# A lower bound for every wave function made of electron pairs in fixed orbitals: 8 electrons in 6 orbitals of nitrosamine with its N1–H5 bond stretched to 1.15 Å

Nitrosamine (H₂N₂O, SMILES NN=O, with its heavy atoms numbered from the left), with its N1–H5 bond stretched from 1.01 to 1.15 Å. It lies in the xy plane. Bond lengths in Å: N1–N2 1.31. We keep 8 electrons in 6 localized RHF/6-31G* orbitals, and freeze the other 16. Filled in the mean field: 1 = σ(N1–N2), 2 = σ(N1–H5), 3 = p(O), 4 = pz(N1). Empty: 5 = σ*(N1–H5), 6 = σ*(N1–N2). Only h_pp and the Coulomb and exchange integrals are kept, as no others matter below.

H = Σ h_pq E_pq + ½ Σ (pq|rs) (E_pq E_rs − δ_qr E_ps), where E_pq = a†_p↑ a_q↑ + a†_p↓ a_q↓. It is defined by these rounded integrals, in millihartree, with h_pq = h_qp and (pq|rs) = (qp|rs) = (rs|pq). Any others are zero.
h11 = −4566, h22 = −3844, h33 = −2856, h44 = −3703, h55 = −2861, h66 = −3272
(11|11) = 844, (11|22) = 461, (11|33) = 325, (11|44) = 571, (11|55) = 429, (11|66) = 751, (22|22) = 728, (22|33) = 202, (22|44) = 514, (22|55) = 649, (22|66) = 459, (33|33) = 771, (33|44) = 265, (33|55) = 197, (33|66) = 343, (44|44) = 594, (44|55) = 464, (44|66) = 545, (55|55) = 648, (55|66) = 426, (66|66) = 733
(12|12) = 18, (13|13) = 5, (14|14) = 55, (15|15) = 19, (16|16) = 185, (23|23) = 1, (24|24) = 43, (25|25) = 171, (26|26) = 23, (34|34) = 2, (35|35) = 4, (36|36) = 18, (45|45) = 20, (46|46) = 29, (56|56) = 20

Proved bounds are rounded outwards, the gaps between them come from the printed numbers, and a number after “at most” is rounded up. Means, estimates and other approximate numbers below are rounded one at a time, so a list of them can miss its exact total in the last digit, and one that shows as zero may just be small.

Let E be the lowest energy of 8 electrons among states in which each of these orbitals is either empty or doubly occupied (seniority zero). They include perfect pairing, the antisymmetrized geminal power and pair coupled cluster in these orbitals, so a lower bound on E limits the expectation value of H in any of those wave functions.

## Pairs as hard-core bosons

Let b_p = a_p↓ a_p↑ and N_p = b_p†b_p, which is 0 or 1. The b of different orbitals commute, and b_p b_p† = 1 − N_p. On these states
H = Σ_p (2 h_pp + (pp|pp)) N_p + Σ_{p<q} (4 (pp|qq) − 2 K_pq) N_p N_q + Σ_{p<q} K_pq (b_p†b_q + b_q†b_p),
with K_pq = (pq|pq). Count departures from the mean-field state Φ by x_i = 1 − N_i for its filled orbitals and x_a = N_a for its empty ones. Then the first two sums are
D = −17897 + 3016 x1 + 2376 x2 + 1789 x3 + 1612 x4 + 1454 x5 + 2071 x6 + 1808 x1x2 + 1290 x1x3 + 2174 x1x4 − 1678 x1x5 − 2634 x1x6 + 806 x2x3 + 1970 x2x4 − 2254 x2x5 − 1790 x2x6 + 1056 x3x4 − 780 x3x5 − 1336 x3x6 − 1816 x4x5 − 2122 x4x6 + 1664 x5x6

## A trial state

Moving a pair from i to a raises D by some Δ. If that were the only excitation, it would have the amplitude −t, with t = K/(Δ/2 + √(Δ²/4 + K²)), and would lower the energy by K t. These are the main ones.

| i → a | K | Δ | t | K t |
| --- | --- | --- | --- | --- |
| 1 → 5 | 19 | 2792 | 0.007 | 0.1 |
| 1 → 6 | 185 | 2453 | 0.075 | 13.9 |
| 2 → 5 | 171 | 1576 | 0.107 | 18.3 |
| 2 → 6 | 23 | 2657 | 0.009 | 0.2 |
| 3 → 5 | 4 | 2463 | 0.002 | 0.0 |
| 3 → 6 | 18 | 2524 | 0.007 | 0.1 |
| 4 → 5 | 20 | 1250 | 0.016 | 0.3 |
| 4 → 6 | 29 | 1561 | 0.0186 | 0.5 |

Tuning the amplitudes numerically for the lowest energy gives
ψ = exp(−0.01 b5†b1 − 0.07 b6†b1 − 0.11 b5†b2 − 0.01 b6†b2 − 0.01 b6†b3 − 0.01 b5†b4 − 0.02 b6†b4) Φ.
Summing exactly over its 14 configurations gives ⟨x⟩ ≈ (0.005, 0.012, 0.000, 0.000, 0.012, 0.005). D has the mean −17864.67 and the hops −65.24, both rounded up, so E ≤ −17929.9.

## A nearly linear bound on D

The squares will need a positive multiple of each x, so first get rid of most of D's products. They are large, but they are nearly those of the square of the total charge. With y_i = −x_i and y_a = x_a, the sum Σ y is zero, so we may subtract (Σ λ_p y_p)(Σ y). That takes λ_p + λ_q from the coefficient of each y_p y_q, and λ_p from that of x_p, as x² = x. If every y_p y_q had the same coefficient, taking each λ to be half of it would remove them all. In general we tune the λ numerically for the best final bound, together with the bounds on the products that remain. That tuning allows the square of any combination of the b, or of the b†, and not only the simpler squares in the next section. Tuning the λ, with general squares and nothing rounded, reaches a lower bound of about −17930.2 (computed, not proved). With
λ = (999, 809, −3, 1137, 679, 985),
D = −17897 + 2017 x1 + 1567 x2 + 1792 x3 + 475 x4 + 775 x5 + 1086 x6 + 294 x1x3 + 38 x1x4 − 650 x1x6 + 24 x2x4 − 766 x2x5 + 4 x2x6 − 78 x3x4 − 104 x3x5 − 354 x3x6
Keep each positive product k_ia x_i x_a whose filled and empty orbitals are joined by a hop, and drop the other positive products. Bound each negative one by its own x, using x_p (1 − x_q) ≥ 0:
−650 x1x6 ≥ −650 x1, −766 x2x5 ≥ −766 x2, −78 x3x4 ≥ −78 x3, −104 x3x5 ≥ −104 x3, −354 x3x6 ≥ −354 x3
That leaves
D ≥ −17897 + 1367 x1 + 801 x2 + 1256 x3 + 475 x4 + 775 x5 + 1086 x6 + 4 x2x6

## Squares that vanish to first order

To first order in its amplitudes, a state like ψ is annihilated by B_i = b_i† + Σ_a t_ia b_a† and by B_a = b_a + Σ_i t_ia b_i. Subtract Σ z_p B_p†B_p from H. Subtract the square of b_i†b_a + t_ia too, with the weight k_ia, which uses up a kept product and costs k_ia t_ia². That removes the hop between i and a exactly if t_ia = K_ia/(z_i + z_a + k_ia). The squares of the B also contain z_p x_p + r_p (1 − x_p), where r_p = Σ_q z_q t_pq², which we round up, and the r are what lowers the bound. A hop c between two filled or two empty orbitals becomes a square when |c| (x_p + x_q) is added, so that is taken from the x too. The z should be as large as all this allows. Subtracting μ Σ y trades the filled orbitals' coefficients against the empty ones'. The numerically tuned value μ = 196 leaves room for
z = (1493, 945, 1444, 574, 573, 881)
B1 = b1† + (19/2066) b5† + (185/2374) b6†
B2 = b2† + (171/1518) b5† + (23/1830) b6†
B3 = b3† + (4/2017) b5† + (18/2325) b6†
B4 = b4† + (20/1147) b5† + (29/1455) b6†
B5 = b5 + (19/2066) b1 + (171/1518) b2 + (4/2017) b3 + (20/1147) b4
B6 = b6 + (185/2374) b1 + (23/1830) b2 + (18/2325) b3 + (29/1455) b4

The squares' cross terms also change the hops between two filled or two empty orbitals, to c = K_pq − Σ_s z_s t_ps t_qs. The table below adds up their unrounded sizes for each orbital, and rounds up. The c are about
16.5 for 1–2, 4.5 for 1–3, 53.5 for 1–4, 0.8 for 2–3, 41.7 for 2–4, 1.8 for 3–4, 17.4 for 5–6

| orbital | coefficient of x, with μ | z | r | sizes of its leftover hops | what is left |
| --- | --- | --- | --- | --- | --- |
| 1 | 1563 | 1493 | 5.4 | 74.6 | 0.8 |
| 2 | 997 | 945 | 7.42 | 59 | 0.42 |
| 3 | 1452 | 1444 | 0.06 | 7.1 | 0.96 |
| 4 | 671 | 574 | 0.53 | 97.1 | 0.43 |
| 5 | 579 | 573 | 12.3 | 17.4 | 0.9 |
| 6 | 890 | 881 | 9.54 | 17.4 | 1.14 |

No leftover is negative. The terms k t² add up to at most 0.01. Hence E ≥ −17897 − 5.4 − 7.42 − 0.06 − 0.53 − 12.3 − 9.54 − 0.01 = −17932.26.

The lower bound is at most 2.4 below the upper bound. Evaluating each nonnegative part in ψ shows where that slack lies.

| part | slack |
| --- | --- |
| the squares for the filled orbitals | 0.2 |
| the squares for the empty orbitals | 0.1 |
| the squares for the leftover hops | 1.8 |
| the squares of the b_i†b_a + t | 0.0 |
| the products that were dropped or bounded | 0.2 |
| the leftover terms in x, and rounding | 0.1 |

## Putting the other hops to work

A hop K between two filled or two empty orbitals was paid for by the plain square of b_p + b_q or its adjoint, which doesn't vanish on ψ. Use the square of B_p + B_q instead. It pays for part of the main hops as well, and should win back up to about K Σ_s (t_ps + t_qs)².

| hop | K | estimated gain |
| --- | --- | --- |
| 1–2 | 18 | 0.4 |
| 1–3 | 5 | 0.0 |
| 1–4 | 55 | 0.6 |
| 2–3 | 1 | 0.0 |
| 2–4 | 43 | 0.8 |
| 3–4 | 2 | 0.0 |
| 5–6 | 20 | 0.5 |

Do this for 1–2, 1–4, 2–4 and 5–6, and skip any hop whose estimate is under 5% of the largest. So subtract Σ Z_pq B_p†B_q, where the matrix Z has z on its diagonal and these K off it, and is positive definite. The amplitudes must now solve Σ_j Z_ij t_ja + Σ_b t_ib Z_ba + k_ia t_ia = K_ia, and r_p = Σ t_pq Z_qs t_sp. With μ = 155, take
z = (1520, 959, 1403, 626, 628, 937)
B1 = b1† + 0.007 b5† + 0.0748 b6†
B2 = b2† + 0.1072 b5† + 0.0099 b6†
B3 = b3† + 0.0019 b5† + 0.0077 b6†
B4 = b4† + 0.0117 b5† + 0.0155 b6†
B5 = b5 + 0.007 b1 + 0.1072 b2 + 0.0019 b3 + 0.0117 b4
B6 = b6 + 0.0748 b1 + 0.0099 b2 + 0.0077 b3 + 0.0155 b4

The squares' cross terms also change the hops between two filled or two empty orbitals, to c = K_pq − Z_pq − Σ t_ps Z_su t_uq. The table below adds up their unrounded sizes for each orbital, and rounds up. The c are about
−1.3 for 1–2, 4.4 for 1–3, −1.2 for 1–4, 0.8 for 2–3, −1.0 for 2–4, 1.9 for 3–4, −2.2 for 5–6

| orbital | coefficient of x, with μ | z | r | sizes of its leftover hops | what is left |
| --- | --- | --- | --- | --- | --- |
| 1 | 1522 | 1520 | 5.3 | 7 | 0.3 |
| 2 | 956 | 959 | 7.36 | 3.1 | 1.26 |
| 3 | 1411 | 1403 | 0.06 | 7.2 | 0.86 |
| 4 | 630 | 626 | 0.32 | 4 | 0.32 |
| 5 | 620 | 628 | 11.33 | 2.3 | 1.03 |
| 6 | 931 | 937 | 9 | 2.3 | 0.7 |

No leftover is negative. Rounding the amplitudes leaves hops between filled and empty orbitals whose sizes add up to at most 0.33. The terms k t² add up to at most 0.01. Hence E ≥ −17897 − 5.3 − 7.36 − 0.06 − 0.32 − 11.33 − 9 − 0.33 − 0.01 = −17930.71.

The lower bound is at most 0.9 below the upper bound. Evaluating each nonnegative part in ψ shows where that slack lies.

| part | slack |
| --- | --- |
| the squares for the filled orbitals | 0.1 |
| the squares for the empty orbitals | 0.1 |
| the squares for the leftover hops | 0.1 |
| the squares of the b_i†b_a + t | 0.0 |
| the products that were dropped or bounded | 0.2 |
| the leftover terms in x, and rounding | 0.4 |

## Testing a natural-orbital functional

Piris's functional PNOF7 prescribes the means of x_p x_q and b_p†b_q directly, without a wave function. Pair the orbitals as 1–6 and 2–5, and let φ_p = √(⟨x_p⟩(1 − ⟨x_p⟩)). The two orbitals of a pair are excited together, with ⟨b_i†b_a⟩ = −φ_i. Orbitals of different pairs are excited independently, and yet have ⟨b_p†b_q⟩ = −φ_p φ_q. With ⟨x⟩ = 0.006 and 0.012 for the pairs, which is near its minimum, and 0 for any other orbital, its energy is about −17930.5. That is very close to the proved bound, so we draw no conclusion from it.

## Result

So, rounding outwards, −17930.8 ≤ E ≤ −17929.9 is proved for this Hamiltonian. The window is 0.9 millihartree wide, against the 32.9 by which the upper bound lies below the mean-field determinant. Diagonalizing in floating point gives E ≈ −17930.1, which isn't part of the proof.

# The same method for 8 electrons in 6 orbitals of nitrosamine with its N1–H5 bond stretched to 1.40 Å

Nitrosamine (H₂N₂O, SMILES NN=O, with its heavy atoms numbered from the left), with its N1–H5 bond stretched from 1.01 to 1.40 Å. It lies in the xy plane. Bond lengths in Å: N1–N2 1.31. We keep 8 electrons in 6 localized RHF/6-31G* orbitals, and freeze the other 16. Filled in the mean field: 1 = σ(N1–N2), 2 = σ(N1–H5), 3 = p(O), 4 = pz(N1). Empty: 5 = σ*(N1–H5), 6 = σ*(N1–N2). Only h_pp and the Coulomb and exchange integrals are kept, as no others matter below.

H = Σ h_pq E_pq + ½ Σ (pq|rs) (E_pq E_rs − δ_qr E_ps), where E_pq = a†_p↑ a_q↑ + a†_p↓ a_q↓. It is defined by these rounded integrals, in millihartree, with h_pq = h_qp and (pq|rs) = (qp|rs) = (rs|pq). Any others are zero.
h11 = −4524, h22 = −3550, h33 = −2843, h44 = −3651, h55 = −2815, h66 = −3230
(11|11) = 843, (11|22) = 442, (11|33) = 325, (11|44) = 572, (11|55) = 407, (11|66) = 749, (22|22) = 644, (22|33) = 199, (22|44) = 486, (22|55) = 589, (22|66) = 438, (33|33) = 768, (33|44) = 266, (33|55) = 194, (33|66) = 343, (44|44) = 595, (44|55) = 435, (44|66) = 546, (55|55) = 609, (55|66) = 402, (66|66) = 732
(12|12) = 19, (13|13) = 5, (14|14) = 56, (15|15) = 20, (16|16) = 184, (23|23) = 1, (24|24) = 38, (25|25) = 173, (26|26) = 21, (34|34) = 2, (35|35) = 5, (36|36) = 18, (45|45) = 18, (46|46) = 29, (56|56) = 19

Let E be the lowest energy of 8 electrons among states in which each of these orbitals is either empty or doubly occupied (seniority zero).

## Pairs as hard-core bosons

On these states
H = Σ_p (2 h_pp + (pp|pp)) N_p + Σ_{p<q} (4 (pp|qq) − 2 K_pq) N_p N_q + Σ_{p<q} K_pq (b_p†b_q + b_q†b_p),
with K_pq = (pq|pq). Count departures from the mean-field state Φ by x_i = 1 − N_i for its filled orbitals and x_a = N_a for its empty ones. Then the first two sums are
D = −17368 + 3009 x1 + 2064 x2 + 1774 x3 + 1603 x4 + 1047 x5 + 2072 x6 + 1730 x1x2 + 1290 x1x3 + 2176 x1x4 − 1588 x1x5 − 2628 x1x6 + 794 x2x3 + 1868 x2x4 − 2010 x2x5 − 1710 x2x6 + 1060 x3x4 − 766 x3x5 − 1336 x3x6 − 1704 x4x5 − 2126 x4x6 + 1570 x5x6

## A trial state

| i → a | K | Δ | t | K t |
| --- | --- | --- | --- | --- |
| 1 → 5 | 20 | 2468 | 0.008 | 0.2 |
| 1 → 6 | 184 | 2453 | 0.0746 | 13.7 |
| 2 → 5 | 173 | 1101 | 0.153 | 26.5 |
| 2 → 6 | 21 | 2426 | 0.009 | 0.2 |
| 3 → 5 | 5 | 2055 | 0.002 | 0.0 |
| 3 → 6 | 18 | 2510 | 0.007 | 0.1 |
| 4 → 5 | 18 | 946 | 0.019 | 0.3 |
| 4 → 6 | 29 | 1549 | 0.0187 | 0.5 |

Tuning the amplitudes numerically for the lowest energy gives
ψ = exp(−0.01 b5†b1 − 0.07 b6†b1 − 0.15 b5†b2 − 0.01 b6†b2 − 0.01 b6†b3 − 0.01 b5†b4 − 0.02 b6†b4) Φ.
Summing exactly over its 14 configurations gives ⟨x⟩ ≈ (0.005, 0.022, 0.000, 0.000, 0.022, 0.005). D has the mean −17330.38 and the hops −78.57, both rounded up, so E ≤ −17408.9.

## A nearly linear bound on D

With y_i = −x_i and y_a = x_a, the sum Σ y is zero, so we may subtract (Σ λ_p y_p)(Σ y). Tuning the λ, with general squares and nothing rounded, reaches a lower bound of about −17409.2 (computed, not proved). With
λ = (1016, 714, 80, 1130, 574, 996),
D = −17368 + 1993 x1 + 1350 x2 + 1694 x3 + 473 x4 + 473 x5 + 1076 x6 + 194 x1x3 + 30 x1x4 + 2 x1x5 − 616 x1x6 + 24 x2x4 − 722 x2x5 − 150 x3x4 − 112 x3x5 − 260 x3x6
Keep each positive product k_ia x_i x_a whose filled and empty orbitals are joined by a hop, and drop the other positive products. Bound each negative one by its own x, using x_p (1 − x_q) ≥ 0:
−616 x1x6 ≥ −616 x1, −722 x2x5 ≥ −722 x2, −150 x3x4 ≥ −150 x3, −112 x3x5 ≥ −112 x3, −260 x3x6 ≥ −260 x3
That leaves
D ≥ −17368 + 1377 x1 + 628 x2 + 1172 x3 + 473 x4 + 473 x5 + 1076 x6 + 2 x1x5

## Squares that vanish to first order

Subtract Σ z_p B_p†B_p from H. Subtract the square of b_i†b_a + t_ia too, with the weight k_ia, which uses up a kept product and costs k_ia t_ia². That removes the hop between i and a exactly if t_ia = K_ia/(z_i + z_a + k_ia). The numerically tuned value μ = 46 leaves room for
z = (1353, 631, 1210, 426, 427, 1021)
B1 = b1† + (20/1782) b5† + (184/2374) b6†
B2 = b2† + (173/1058) b5† + (21/1652) b6†
B3 = b3† + (5/1637) b5† + (18/2231) b6†
B4 = b4† + (18/853) b5† + (29/1447) b6†
B5 = b5 + (20/1782) b1 + (173/1058) b2 + (5/1637) b3 + (18/853) b4
B6 = b6 + (184/2374) b1 + (21/1652) b2 + (18/2231) b3 + (29/1447) b4

The squares' cross terms also change the hops between two filled or two empty orbitals, to c = K_pq − Σ_s z_s t_ps t_qs. The table below adds up their unrounded sizes for each orbital, and rounds up. The c are about
17.2 for 1–2, 4.3 for 1–3, 54.3 for 1–4, 0.7 for 2–3, 36.3 for 2–4, 1.8 for 3–4, 16.3 for 5–6

| orbital | coefficient of x, with μ | z | r | sizes of its leftover hops | what is left |
| --- | --- | --- | --- | --- | --- |
| 1 | 1423 | 1353 | 6.19 | 75.9 | 0.29 |
| 2 | 674 | 631 | 11.59 | 54.2 | 0.39 |
| 3 | 1218 | 1210 | 0.08 | 6.9 | 1.18 |
| 4 | 519 | 426 | 0.61 | 92.4 | 1.21 |
| 5 | 427 | 427 | 17.25 | 16.4 | 0.85 |
| 6 | 1030 | 1021 | 8.48 | 16.4 | 1.08 |

No leftover is negative. The terms k t² add up to at most 0.01. Hence E ≥ −17368 − 6.19 − 11.59 − 0.08 − 0.61 − 17.25 − 8.48 − 0.01 = −17412.21.

The lower bound is at most 3.4 below the upper bound.

| part | slack |
| --- | --- |
| the squares for the filled orbitals | 0.3 |
| the squares for the empty orbitals | 0.2 |
| the squares for the leftover hops | 2.5 |
| the squares of the b_i†b_a + t | 0.0 |
| the products that were dropped or bounded | 0.2 |
| the leftover terms in x, and rounding | 0.1 |
| rounding of the total and of the rows above | 0.1 |

## Putting the other hops to work

A hop K between two filled or two empty orbitals was paid for by the plain square of b_p + b_q or its adjoint, which doesn't vanish on ψ. Use the square of B_p + B_q instead.

| hop | K | estimated gain |
| --- | --- | --- |
| 1–2 | 19 | 0.7 |
| 1–3 | 5 | 0.0 |
| 1–4 | 56 | 0.6 |
| 2–3 | 1 | 0.0 |
| 2–4 | 38 | 1.3 |
| 3–4 | 2 | 0.0 |
| 5–6 | 19 | 0.8 |

Do this for 1–2, 1–4, 2–4 and 5–6, and skip any hop whose estimate is under 5% of the largest. So subtract Σ Z_pq B_p†B_q, where the matrix Z has z on its diagonal and these K off it, and is positive definite. The amplitudes must now solve Σ_j Z_ij t_ja + Σ_b t_ib Z_ba + k_ia t_ia = K_ia, and r_p = Σ t_pq Z_qs t_sp. With μ = 8, take
z = (1383, 643, 1172, 476, 477, 1073)
B1 = b1† + 0.0081 b5† + 0.0744 b6†
B2 = b2† + 0.1538 b5† + 0.0094 b6†
B3 = b3† + 0.0029 b5† + 0.008 b6†
B4 = b4† + 0.012 b5† + 0.0157 b6†
B5 = b5 + 0.0081 b1 + 0.1538 b2 + 0.0029 b3 + 0.012 b4
B6 = b6 + 0.0744 b1 + 0.0094 b2 + 0.008 b3 + 0.0157 b4

The squares' cross terms also change the hops between two filled or two empty orbitals, to c = K_pq − Z_pq − Σ t_ps Z_su t_uq. The table below adds up their unrounded sizes for each orbital, and rounds up. The c are about
−1.6 for 1–2, 4.3 for 1–3, −1.3 for 1–4, 0.7 for 2–3, −1.1 for 2–4, 1.8 for 3–4, −2.3 for 5–6

| orbital | coefficient of x, with μ | z | r | sizes of its leftover hops | what is left |
| --- | --- | --- | --- | --- | --- |
| 1 | 1385 | 1383 | 6 | 7.3 | 0.7 |
| 2 | 636 | 643 | 11.44 | 3.4 | 1.04 |
| 3 | 1180 | 1172 | 0.08 | 6.9 | 1.18 |
| 4 | 481 | 476 | 0.35 | 4.3 | 1.05 |
| 5 | 465 | 477 | 15.58 | 2.3 | 1.28 |
| 6 | 1068 | 1073 | 8.08 | 2.3 | 0.78 |

No leftover is negative. Rounding the amplitudes leaves hops between filled and empty orbitals whose sizes add up to at most 0.45. The terms k t² add up to at most 0.01. Hence E ≥ −17368 − 6 − 11.44 − 0.08 − 0.35 − 15.58 − 8.08 − 0.45 − 0.01 = −17409.99.

The lower bound is at most 1.1 below the upper bound.

| part | slack |
| --- | --- |
| the squares for the filled orbitals | 0.1 |
| the squares for the empty orbitals | 0.1 |
| the squares for the leftover hops | 0.2 |
| the squares of the b_i†b_a + t | 0.0 |
| the products that were dropped or bounded | 0.2 |
| the leftover terms in x, and rounding | 0.6 |
| rounding of the total and of the rows above | −0.1 |

## Testing a natural-orbital functional

Piris's functional PNOF7 prescribes the means of x_p x_q and b_p†b_q directly, without a wave function. Pair the orbitals as 1–6 and 2–5, and let φ_p = √(⟨x_p⟩(1 − ⟨x_p⟩)). With ⟨x⟩ = 0.006 and 0.025 for the pairs, which is near its minimum, and 0 for any other orbital, its energy is about −17410.1. That is very close to the proved bound, so we draw no conclusion from it.

## Result

So, rounding outwards, −17410.0 ≤ E ≤ −17408.9 is proved for this Hamiltonian. The window is 1.1 millihartree wide, against the 40.9 by which the upper bound lies below the mean-field determinant. Diagonalizing in floating point gives E ≈ −17409.1, which isn't part of the proof.

# The same method for 8 electrons in 6 orbitals of nitrosamine with its N1–H5 bond stretched to 2.00 Å

Nitrosamine (H₂N₂O, SMILES NN=O, with its heavy atoms numbered from the left), with its N1–H5 bond stretched from 1.01 to 2.00 Å. It lies in the xy plane. Bond lengths in Å: N1–N2 1.31. We keep 8 electrons in 6 localized RHF/6-31G* orbitals, and freeze the other 16. Filled in the mean field: 1 = σ(N1–N2), 2 = σ(N1–H5), 3 = p(O), 4 = πz(N1–N2). Empty: 5 = σ*(N1–H5), 6 = σ*(N1–N2). Only h_pp and the Coulomb and exchange integrals are kept, as no others matter below.

H = Σ h_pq E_pq + ½ Σ (pq|rs) (E_pq E_rs − δ_qr E_ps), where E_pq = a†_p↑ a_q↑ + a†_p↓ a_q↓. It is defined by these rounded integrals, in millihartree, with h_pq = h_qp and (pq|rs) = (qp|rs) = (rs|pq). Any others are zero.
h11 = −4405, h22 = −3093, h33 = −2832, h44 = −3568, h55 = −2567, h66 = −3161
(11|11) = 821, (11|22) = 419, (11|33) = 322, (11|44) = 568, (11|55) = 360, (11|66) = 741, (22|22) = 482, (22|33) = 202, (22|44) = 442, (22|55) = 461, (22|66) = 411, (33|33) = 758, (33|44) = 267, (33|55) = 188, (33|66) = 342, (44|44) = 595, (44|55) = 377, (44|66) = 549, (55|55) = 531, (55|66) = 355, (66|66) = 731
(12|12) = 21, (13|13) = 5, (14|14) = 51, (15|15) = 22, (16|16) = 183, (23|23) = 2, (24|24) = 22, (25|25) = 162, (26|26) = 17, (34|34) = 2, (35|35) = 11, (36|36) = 18, (45|45) = 15, (46|46) = 29, (56|56) = 17

Let E be the lowest energy of 8 electrons among states in which each of these orbitals is either empty or doubly occupied (seniority zero).

## Pairs as hard-core bosons

On these states
H = Σ_p (2 h_pp + (pp|pp)) N_p + Σ_{p<q} (4 (pp|qq) − 2 K_pq) N_p N_q + Σ_{p<q} K_pq (b_p†b_q + b_q†b_p),
with K_pq = (pq|pq). Count departures from the mean-field state Φ by x_i = 1 − N_i for its filled orbitals and x_a = N_a for its empty ones. Then the first two sums are
D = −16466 + 2907 x1 + 1542 x2 + 1760 x3 + 1583 x4 + 521 x5 + 2087 x6 + 1634 x1x2 + 1278 x1x3 + 2170 x1x4 − 1396 x1x5 − 2598 x1x6 + 804 x2x3 + 1724 x2x4 − 1520 x2x5 − 1610 x2x6 + 1064 x3x4 − 730 x3x5 − 1332 x3x6 − 1478 x4x5 − 2138 x4x6 + 1386 x5x6

## A trial state

| i → a | K | Δ | t | K t |
| --- | --- | --- | --- | --- |
| 1 → 5 | 22 | 2032 | 0.011 | 0.2 |
| 1 → 6 | 183 | 2396 | 0.076 | 13.9 |
| 2 → 5 | 162 | 543 | 0.276 | 44.7 |
| 2 → 6 | 17 | 2019 | 0.008 | 0.1 |
| 3 → 5 | 11 | 1551 | 0.007 | 0.1 |
| 3 → 6 | 18 | 2515 | 0.007 | 0.1 |
| 4 → 5 | 15 | 626 | 0.024 | 0.4 |
| 4 → 6 | 29 | 1532 | 0.0189 | 0.5 |

Tuning the amplitudes numerically for the lowest energy gives
ψ = exp(−0.01 b5†b1 − 0.08 b6†b1 − 0.27 b5†b2 − 0.01 b6†b2 − 0.01 b5†b3 − 0.01 b6†b3 − 0.01 b5†b4 − 0.02 b6†b4) Φ.
Summing exactly over its 15 configurations gives ⟨x⟩ ≈ (0.006, 0.068, 0.000, 0.000, 0.068, 0.007). D has the mean −16412.4339 and the hops −112.7662, both rounded up, so E ≤ −16525.2.

## A nearly linear bound on D

With y_i = −x_i and y_a = x_a, the sum Σ y is zero, so we may subtract (Σ λ_p y_p)(Σ y). Tuning the λ, with general squares and nothing rounded, reaches a lower bound of about −16525.5 (computed, not proved). With
λ = (1047, 587, 217, 1115, 363, 1023),
D = −16466 + 1860 x1 + 955 x2 + 1543 x3 + 468 x4 + 158 x5 + 1064 x6 + 14 x1x3 + 8 x1x4 + 14 x1x5 − 528 x1x6 + 22 x2x4 − 570 x2x5 − 268 x3x4 − 150 x3x5 − 92 x3x6
Keep each positive product k_ia x_i x_a whose filled and empty orbitals are joined by a hop, and drop the other positive products. Bound each negative one by its own x, using x_p (1 − x_q) ≥ 0:
−528 x1x6 ≥ −528 x1, −570 x2x5 ≥ −570 x2, −268 x3x4 ≥ −268 x3, −150 x3x5 ≥ −150 x3, −92 x3x6 ≥ −92 x3
That leaves
D ≥ −16466 + 1332 x1 + 385 x2 + 1033 x3 + 468 x4 + 158 x5 + 1064 x6 + 14 x1x5

## Squares that vanish to first order

Subtract Σ z_p B_p†B_p from H. Subtract the square of b_i†b_a + t_ia too, with the weight k_ia, which uses up a kept product and costs k_ia t_ia². That removes the hop between i and a exactly if t_ia = K_ia/(z_i + z_a + k_ia). The numerically tuned value μ = −102 leaves room for
z = (1165, 267, 923, 295, 270, 1158)
B1 = b1† + (22/1449) b5† + (183/2323) b6†
B2 = b2† + (162/537) b5† + (17/1425) b6†
B3 = b3† + (11/1193) b5† + (18/2081) b6†
B4 = b4† + (15/565) b5† + (29/1453) b6†
B5 = b5 + (22/1449) b1 + (162/537) b2 + (11/1193) b3 + (15/565) b4
B6 = b6 + (183/2323) b1 + (17/1425) b2 + (18/2081) b3 + (29/1453) b4

The squares' cross terms also change the hops between two filled or two empty orbitals, to c = K_pq − Σ_s z_s t_ps t_qs. The table below adds up their unrounded sizes for each orbital, and rounds up. The c are about
18.7 for 1–2, 4.2 for 1–3, 49.1 for 1–4, 1.1 for 2–3, 19.6 for 2–4, 1.7 for 3–4, 14.4 for 5–6

| orbital | coefficient of x, with μ | z | r | sizes of its leftover hops | what is left |
| --- | --- | --- | --- | --- | --- |
| 1 | 1230 | 1165 | 7.25 | 72 | 0.25 |
| 2 | 283 | 267 | 24.74 | 39.4 | 1.34 |
| 3 | 931 | 923 | 0.11 | 7.1 | 1.01 |
| 4 | 366 | 295 | 0.66 | 70.4 | 1.26 |
| 5 | 260 | 270 | 24.86 | 14.5 | 0.36 |
| 6 | 1166 | 1158 | 7.46 | 14.5 | 0.96 |

No leftover is negative. The terms k t² add up to at most 0.01. Hence E ≥ −16466 − 7.25 − 24.74 − 0.11 − 0.66 − 24.86 − 7.46 − 0.01 = −16531.09.

The lower bound is at most 5.9 below the upper bound.

| part | slack |
| --- | --- |
| the squares for the filled orbitals | 0.4 |
| the squares for the empty orbitals | 0.4 |
| the squares for the leftover hops | 4.8 |
| the squares of the b_i†b_a + t | 0.0 |
| the products that were dropped or bounded | 0.2 |
| the leftover terms in x, and rounding | 0.2 |
| rounding of the total and of the rows above | −0.1 |

## Putting the other hops to work

A hop K between two filled or two empty orbitals was paid for by the plain square of b_p + b_q or its adjoint, which doesn't vanish on ψ. Use the square of B_p + B_q instead.

| hop | K | estimated gain |
| --- | --- | --- |
| 1–2 | 21 | 2.3 |
| 1–3 | 5 | 0.0 |
| 1–4 | 51 | 0.6 |
| 2–3 | 2 | 0.2 |
| 2–4 | 22 | 2.4 |
| 3–4 | 2 | 0.0 |
| 5–6 | 17 | 1.9 |

Do this for 1–2, 1–4, 2–3, 2–4 and 5–6, and skip any hop whose estimate is under 5% of the largest. So subtract Σ Z_pq B_p†B_q, where the matrix Z has z on its diagonal and these K off it, and is positive definite. The amplitudes must now solve Σ_j Z_ij t_ja + Σ_b t_ib Z_ba + k_ia t_ia = K_ia, and r_p = Σ t_pq Z_qs t_sp. With μ = −113, take
z = (1218, 290, 913, 350, 291, 1181)
B1 = b1† + 0.0093 b5† + 0.0758 b6†
B2 = b2† + 0.2778 b5† + 0.007 b6†
B3 = b3† + 0.0086 b5† + 0.0085 b6†
B4 = b4† + 0.0127 b5† + 0.0162 b6†
B5 = b5 + 0.0093 b1 + 0.2778 b2 + 0.0086 b3 + 0.0127 b4
B6 = b6 + 0.0758 b1 + 0.007 b2 + 0.0085 b3 + 0.0162 b4

The squares' cross terms also change the hops between two filled or two empty orbitals, to c = K_pq − Z_pq − Σ t_ps Z_su t_uq. The table below adds up their unrounded sizes for each orbital, and rounds up. The c are about
−1.7 for 1–2, 4.2 for 1–3, −1.5 for 1–4, −0.8 for 2–3, −1.2 for 2–4, 1.8 for 3–4, −2.2 for 5–6

| orbital | coefficient of x, with μ | z | r | sizes of its leftover hops | what is left |
| --- | --- | --- | --- | --- | --- |
| 1 | 1219 | 1218 | 6.84 | 7.5 | 0.34 |
| 2 | 272 | 290 | 22.59 | 3.8 | 0.79 |
| 3 | 920 | 913 | 0.11 | 6.9 | 0.21 |
| 4 | 355 | 350 | 0.37 | 4.6 | 0.77 |
| 5 | 271 | 291 | 22.9 | 2.2 | 0.7 |
| 6 | 1177 | 1181 | 7.33 | 2.2 | 1.13 |

No leftover is negative. Rounding the amplitudes leaves hops between filled and empty orbitals whose sizes add up to at most 0.26. The terms k t² add up to at most 0.01. Hence E ≥ −16466 − 6.84 − 22.59 − 0.11 − 0.37 − 22.9 − 7.33 − 0.26 − 0.01 = −16526.41.

The lower bound is at most 1.3 below the upper bound.

| part | slack |
| --- | --- |
| the squares for the filled orbitals | 0.1 |
| the squares for the empty orbitals | 0.1 |
| the squares for the leftover hops | 0.4 |
| the squares of the b_i†b_a + t | 0.0 |
| the products that were dropped or bounded | 0.2 |
| the leftover terms in x, and rounding | 0.4 |
| rounding of the total and of the rows above | 0.1 |

## Testing a natural-orbital functional

Piris's functional PNOF7 prescribes the means of x_p x_q and b_p†b_q directly, without a wave function. Pair the orbitals as 1–6 and 2–5, and let φ_p = √(⟨x_p⟩(1 − ⟨x_p⟩)). With ⟨x⟩ = 0.007 and 0.075 for the pairs, which is near its minimum, and 0 for any other orbital, its energy is about −16527.7. That is below the bound, so no paired state has these means, and some part of the proof must be negative for them.

| part | value for PNOF7 |
| --- | --- |
| the squares for the filled orbitals | −1.5 |
| the squares for the empty orbitals | −0.9 |
| the squares for the leftover hops | 0.7 |
| the squares of the b_i†b_a + t | 0.0 |
| the products that were dropped or bounded | 0.0 |
| the leftover terms in x, and rounding | 0.4 |

## Result

So, rounding outwards, −16526.5 ≤ E ≤ −16525.2 is proved for this Hamiltonian. The window is 1.3 millihartree wide, against the 59.2 by which the upper bound lies below the mean-field determinant. Diagonalizing in floating point gives E ≈ −16525.4, which isn't part of the proof.